42 particles with the Gaussian core exp(−2r²) in a periodic 2D cell

42 identical classical particles lie in a periodic cell of area 42, which is a rhombus with cos γ = 1/4. They and their images interact by v(r) = exp(−2r²). Enclose e₀, the least value of the energy per particle e.

Bounds, including those on the frustration, are rounded outwards (lower ones down, upper ones up). Gaps come from the printed bounds.

The edges are 6.586, 6.586, and the wave exp(2πik·x) with indices (n₁ n₂) has k² = q/81.333, where q = 2n₁² + 2n₂² − n₁n₂. Take Ewald's split v = s + w with w = v and s = 0, as this Gaussian is wide, and let a hat denote the Fourier transform. Then e = b + ½ Σ s(r) + ½ Σ m ŵ(k). The first sum is over a particle's partners and images, averaged over particles, and the second over k ≠ 0, with m = |Σ exp(2πik·x)|²/1764. The constant is b = [ŵ(0) − w(0)]/2 = 0.2853982. Both sums are nonnegative, so e₀ ≥ 0.2853.

A Bravais lattice fits if its reciprocal basis has integer indices with determinant ±42. The best found are:
basis | q | first three r (partners) | ½ Σ m ŵ | e, at most
(2 −6) (5 6) | 92, 92 | 1.064 (4), 1.098 (2), 1.822 (2) | 0.015937 | 0.301336
(4 6) (7 0) | 80, 98 | 0.992 (2), 1.098 (2), 1.152 (2) | 0.01860 | 0.30400
(4 6) (5 −3) | 80, 83 | 0.992 (2), 1.01 (2), 1.372 (2) | 0.02265 | 0.30805
(6 0) (1 −7) | 72, 107 | 0.941 (2), 1.147 (2), 1.179 (2) | 0.02394 | 0.30934
None of 304 numerical descents beats the first.

Following Delsarte and Yudin, move a function g(x) = Σ g_k cos(2πk·x)/42 from the first sum to the second. Both stay nonnegative if g lies below s summed over images and g_k ≥ −ŵ(k), and the bound rises by [g₀ − g(0)]/2. Linear programs find g, and Taylor bounds on boxes prove the inequality. Gaps are relative to the 0.0159 between b and the upper bound. Unused waves have g_k = 0, so their ½ Σ m ŵ is dropped, which is listed for the best trial on the same scale. The relaxed (dual) optimum can give an unused wave an impossible m ≤ −0.002, and the first with k² < 5.5 is named.
q up to | waves | lower bound | gap | dropped | violated | seconds
27 | 42 | no gain | – | 100% | m(3 −2) = −0.017 | 0.05
53 | 90 | no gain | – | 100% | m(5 −3) = −0.019 | 0.05
83 | 138 | no gain | – | 100% | m(6 6) = −0.052 | 0.07
180 | 290 | 0.300974 | 2.3% | under 0.1% | m(7 −5) = −0.17 | 1.4 (second of two passes)
272 | 448 | 0.301316 | 0.13% | under 0.1% | m(12 1) = −0.019 | 2.7
408 | 668 | 0.301322 | 0.088% | under 0.1% | m(13 −4) = −0.0021 | 11
So 0.301322 ≤ e₀ ≤ 0.301336.

Some waves of the best certificate, with m averaged over those related by symmetry (uncertified; 0 means zero within the solvers' tolerance):
indices | number | q | k | ŵ | ŵ + g_k | m, relaxed | m, trial
(1 0) | 4 | 2 | 0.157 | 1.39 | 1.25 | 0 | 0
(1 1) | 2 | 3 | 0.192 | 1.31 | 1.17 | 0 | 0
(1 −1) | 2 | 5 | 0.248 | 1.16 | 1.03 | 0 | 0
(6 0) | 4 | 72 | 0.941 | 0.0199 | 0.00413 | 0 | 0
(6 3) | 4 | 72 | 0.941 | 0.0199 | 0.00379 | 0 | 0
(5 5) | 2 | 75 | 0.960 | 0.0166 | 0.00272 | 0 | 0
(4 −4) | 2 | 80 | 0.992 | 0.0122 | 0.00061 | 0 | 0
(6 −1) | 4 | 80 | 0.992 | 0.0122 | 0.0010 | 0 | 0
(6 4) | 4 | 80 | 0.992 | 0.0122 | 0.00094 | 0 | 0
(5 −3) | 4 | 83 | 1.010 | 0.0102 | 0.00019 | 0 | 0
(6 −2) | 4 | 92 | 1.064 | 0.00591 | 0 | 0.47 | 0.50
(6 5) | 4 | 92 | 1.064 | 0.00591 | 0 | 0.45 | 0.50
(7 2) | 4 | 92 | 1.064 | 0.00591 | 0 | 0.051 | 0
(7 1) | 4 | 93 | 1.069 | 0.00557 | 0 | 0.022 | 0
(7 3) | 4 | 95 | 1.081 | 0.00493 | 0 | 0.048 | 0
(7 0) | 4 | 98 | 1.098 | 0.00411 | 0 | 0.42 | 0.50
(5 −4) | 4 | 102 | 1.120 | 0.00322 | 0 | 0.037 | 0
(7 4) | 4 | 102 | 1.120 | 0.00322 | 4.8×10⁻⁵ | 0 | 0
(7 −1) | 4 | 107 | 1.147 | 0.00238 | 0.00037 | 0 | 0
(6 −3) | 4 | 108 | 1.152 | 0.00224 | 0.00034 | 0 | 0

The infinite triangular crystal has e = 0.301194. This cell provably frustrates it, by between 0.00012 and 0.00015 per particle.